Zero-point isotope shift between ¹¹⁸Sn¹²⁷I and ¹²⁰Sn¹²⁷I

The ²Π state of ¹¹⁸Sn¹²⁷I, not rotating and with electron spin ignored, is modelled in cm⁻¹ on the whole line by

H = −0.3971774 d²/dx² + V, V = 23900y² − 500y³ + 2200y⁴ − 1200y⁵, y = 1 − e⁻ˣ < 1.

Here x = 1.2(r − 2.727) for a bond length r in Å, and the reduced mass 61.11875 u gives the kinetic coefficient K = 0.3971774. V was fitted to CCSD(T)/def2-TZVPP energies from 2.52 to 3.09 Å (rms error 0.9 cm⁻¹ about its unrounded minimum) and made to keep a single well outside that range; the rounded numbers define H.

For ¹²⁰Sn¹²⁷I (reduced mass 61.652 u) V is the same and K = 0.3937421. With E(K) the lowest eigenvalue, bound Δ = E(0.3971774) − E(0.3937421), and the rms spread of r in ¹¹⁸Sn¹²⁷I. All claims are about this model, not about experiment.

Bounds, including derived ones and any figure marked "at least", are rounded outwards (lower ones down, upper ones up). Percentages of Δ come from the printed bounds, and ⟨V⟩ is the printed upper bound less the kinetic energy.

Sturm's theorem gives V ≥ 23869y², a Morse curve, so at each K used below

E(K) ≥ √(23869K) − K/4.

This is 97.2671 for ¹¹⁸Sn¹²⁷I and 96.8460 for ¹²⁰Sn¹²⁷I. The state exp(−px − be⁻ˣ) has kinetic energy Kp/2. For ¹¹⁸Sn¹²⁷I, p = 244.88 and b = 245.4 give 48.630401 and ⟨V⟩ ≈ 48.725215, so E ≤ 97.355616, with energy variance 0.02010. For ¹²⁰Sn¹²⁷I, p = 245.98 and b = 246.5 give 48.426341 and ⟨V⟩ ≈ 48.507650, so E ≤ 96.933991, with energy variance 0.01893. From V ≥ 23900y² − 1, the next levels are at least 290.3 and 289.1. Temple's inequality subtracts 0.02010/192.94 and 0.01893/192.17, leaving the lower bounds 97.355511 and 96.933891.

Subtracting gives 0.33 ≤ Δ ≤ 0.51 with the Morse bound. But H is linear in K, so E(K) is concave, and the slope Δ/0.0034353 lies between those of chords reaching a distance h further out on either side, to fictitious masses. Errors in E are then multiplied by 0.0034353/h, while curvature costs more as h grows. With h = 0.02, the Morse formula gives E(0.4171774) ≥ 99.6835 and E(0.3737421) ≥ 94.3568, so

(99.6835 − 97.355616)/0.02 ≤ Δ/0.0034353 ≤ (96.933991 − 94.3568)/0.02, or 0.399 ≤ Δ ≤ 0.443.

The table repeats this with three grades of bound on E, each also calculated at the fictitious masses. The last multiplies the trial state by a sextic in y (5 ms per mass), which gives [97.3555795, 97.3555796] and [96.9339569, 96.9339570] for the two real ones.

Δ from | Morse | Temple | Temple, 7 functions
subtraction | [0.33, 0.51] | [0.42152, 0.42173] | [0.4216225, 0.4216227]
h = 0.2 | [0.37, 0.50] | [0.37, 0.50] | [0.37, 0.50]
h = 0.06 | [0.400, 0.445] | [0.405, 0.441] | [0.405, 0.441]
h = 0.02 | [0.399, 0.443] | [0.415, 0.429] | [0.415, 0.429]
h = 0.004 | [0.34, 0.50] | [0.4195, 0.4238] | [0.4196, 0.4237]
h = 0.0008 | [0.03, 0.81] | [0.4200, 0.4232] | [0.4204, 0.4228]

With the Morse bound, chords at h = 0.02 narrow the width from 43% of Δ to 10%. With Temple's, subtraction (0.050% of Δ) beats the best chords (0.76%, at h = 0.0008). With 7 functions, subtraction (4.7×10⁻⁵% of Δ) beats the best chords (0.57%, at h = 0.0008). The table's best ends give 0.4216225 ≤ Δ ≤ 0.4216227 cm⁻¹. The harmonic rule √23900·(√0.3971774 − √0.3937421) = 0.422263 is too high by at least 0.00064; less the Morse term 0.0034353/4 it is 0.421404, too low by at least 0.00021.

The slope dE/dK is ⟨−d²/dx²⟩. Chords to K = 0.3971774 ± 0.0004, with 11 functions, put it between 122.435 and 122.497, so Heisenberg's inequality gives Var x ≥ 1/(4·122.497). In the other direction, the sum rule Σₙ(Eₙ − E₀)|x₀ₙ|² = 0.3971774 gives Var x ≤ 0.3971774/(E₁ − E₀). From V ≥ 23900y² − 1, E₂ ≥ 483, and Lehmann's method with 10 functions proves E₁ − E₀ ≥ 194.148. Dividing by the scale 1.2 Å⁻¹, the rms spread of r in ¹¹⁸Sn¹²⁷I lies in [3.7646, 3.7692] pm. A grid solution has 3.7671 pm, with 0.21% of the sum rule beyond n = 1 (both uncertified). The harmonic value 3.76227 pm is too low by at least 0.0023 pm.

Gaps and ratios use the printed bounds unless stated. Intermediate decimals and uncertified values are each rounded from full precision, but the Morse term is subtracted from the harmonic rule as printed.